Lowest level of a polyomino of 14 squares with hard, free and attractive walls

· · A · ·
B C D E F
G H I J ·
K · L M ·
N · · · ·

In the union of these 14 unit squares, a particle has the energy ∫|∇ψ|² + ∮αψ², so that ∂ψ/∂n + αψ = 0 on the boundary. Here α = −2 along the top of A; α = 0 (free, or Neumann) along the left of A, the right of JM and the bottom of F; and α = ∞ (hard, ψ = 0) on every other wall. Bound the lowest eigenvalue λ, in the continuum, and decide its sign. Then bound the probabilities of some well-occupied squares.

Bounds, including those on probabilities, are rounded outwards (lower ones down, upper ones up). Gaps and the probabilities' ranges come from the printed numbers.

Along a straight run of squares, the energy per unit probability is at least the lowest level of an interval with the same length and end coefficients.

direction | runs | length | α at the ends | level ≥
along x | A | 1 | 0, ∞ | 2.467
along x | BCDEF | 5 | ∞, ∞ | 0.394
along x | GHIJ | 4 | 0, ∞ | 0.154
along x | K, N | 1 | ∞, ∞ | 9.869
along x | LM | 2 | 0, ∞ | 0.616
along y | ADIL | 4 | −2, ∞ | −4.000
along y | BGKN | 4 | ∞, ∞ | 0.616
along y | CH | 2 | ∞, ∞ | 2.467
along y | EJM | 3 | ∞, ∞ | 1.096
along y | F | 1 | 0, ∞ | 2.467

No square's two runs are cheaper than I's, so slicing gives λ ≥ −3.846.

From above, try a piecewise bilinear ψ with these corner values:

· · 6 0 · ·
0 0 0 0 0 0
0 0 0 0 0 0
0 0 0 0 0 ·
0 0 0 0 0 ·
0 0 · · · ·

Summed over A to N, ∫|∇ψ|² = (144 + 0 + 0 + 0 + 0 + 0 + 0 + 0 + 0 + 0 + 0 + 0 + 0 + 0)/6 = 24 and ∫ψ² = (144 + 0 + 0 + 0 + 0 + 0 + 0 + 0 + 0 + 0 + 0 + 0 + 0 + 0)/36 = 4. The integral of ψ² is 12 where α = −2. So λ ≤ 0.

Hersch's method gives each shared edge its own number p, and adds p∫ψ² over that edge to the energy on one side and −p∫ψ² on the other, which changes nothing in total. Each square then separates into intervals with these Robin coefficients at their ends (α at walls), and λ is at least the lowest square's level. The table gives each interval's two coefficients and its ground state, with rounded constants and coordinates measured within the square, and adds up the exact levels, each rounded down.

square | x ends: ground state | y ends: ground state | level ≥
A | (0, ∞): cos(πx/2) | (2.2, −2): sinh(2.00y + 1.5) | 2.467 − 3.986 = −1.519
B | (∞, −1.8): sinh(1.68x) | (−0.5, ∞): sin(1.17(1−y)) | −2.819 + 1.358 = −1.461
C | (1.8, −2.5): cosh(2.51x + 0.90) | (1.7, ∞): sin(2.22(1−y)) | −6.278 + 4.944 = −1.334
D | (2.5, 2.4): cos(1.85x − 0.93) | (1.2, −2.2): cosh(2.22y + 0.61) | 3.417 − 4.909 = −1.492
E | (−2.4, 2): cosh(2.40(1−x) + 1.2) | (1.3, ∞): sin(2.12(1−y)) | −5.778 + 4.497 = −1.281
F | (−2, ∞): sinh(1.92(1−x)) | (0, ∞): cos(πy/2) | −3.668 + 2.467 = −1.201
G | (∞, −2): sinh(1.92x) | (3.3, 0.5): sin(1.48y + 0.42) | −3.668 + 2.180 = −1.488
H | (2, 0): cos(1.08(1−x)) | (∞, −1.7): sinh(1.55y) | 1.159 − 2.418 = −1.259
I | (0, −0.2): cosh(0.463x) | (2, −1.2): sinh(1.13y + 0.64) | −0.215 − 1.284 = −1.499
J | (0.2, 0): cos(0.433(1−x)) | (1.4, −1.3): sinh(1.29y + 1.6) | 0.187 − 1.670 = −1.483
K | (∞, ∞): sin(πx) | (3.3, −3.3): exp(3.3y) | 9.869 − 10.890 = −1.021
L | (∞, 0): sin(πx/2) | (∞, −2): sinh(1.92y) | 2.467 − 3.668 = −1.201
M | (0, 0): 1 | (∞, −1.4): sinh(1.14y) | −1.301
N | (∞, ∞): sin(πx) | (∞, −3.3): sinh(3.29y) | 9.869 − 10.830 = −0.961

Hence λ ≥ −1.519, set by A. Subdividing tightens this. Each row below uses the optimal p on its grid for the lower bound, and Rayleigh–Ritz with piecewise biquadratic functions for the upper one. The best trial state's kinetic energy is 6.85. Graded parts grow as 1:3:5:… from both ends.

parts per side | numbers p | functions | lower | upper | gap/kinetic energy | time
1 | 17 | 43 | −1.518 | −1.279 | 3.5% | 10 ms
2 equal | 90 | 199 | −1.492 | −1.388 | 1.5% | 30 ms
4 graded | 404 | 847 | −1.465 | −1.418 | 0.69% | 60 ms
8 graded | 1704 | 3487 | −1.449 | −1.428 | 0.31% | 0.2 s
16 graded | 6992 | 14143 | −1.4406 | −1.4320 | 0.13% | 1.0 s

The attraction pulls λ below zero, which row 1 above is the first to prove.

Add a potential ±v where the ground state has probability P. As a trial state it gives λ(±v) ≤ λ ± vP, so with λ ≤ −1.4320, Hersch's lower bounds on λ(+v) and λ(−v) confine P.

place | v | λ(+v) ≥ | λ(−v) ≥ | proved range of P | best trial state
A | 2 | 0.5284 | −3.4273 | 98.0% to 99.8% | 99.1%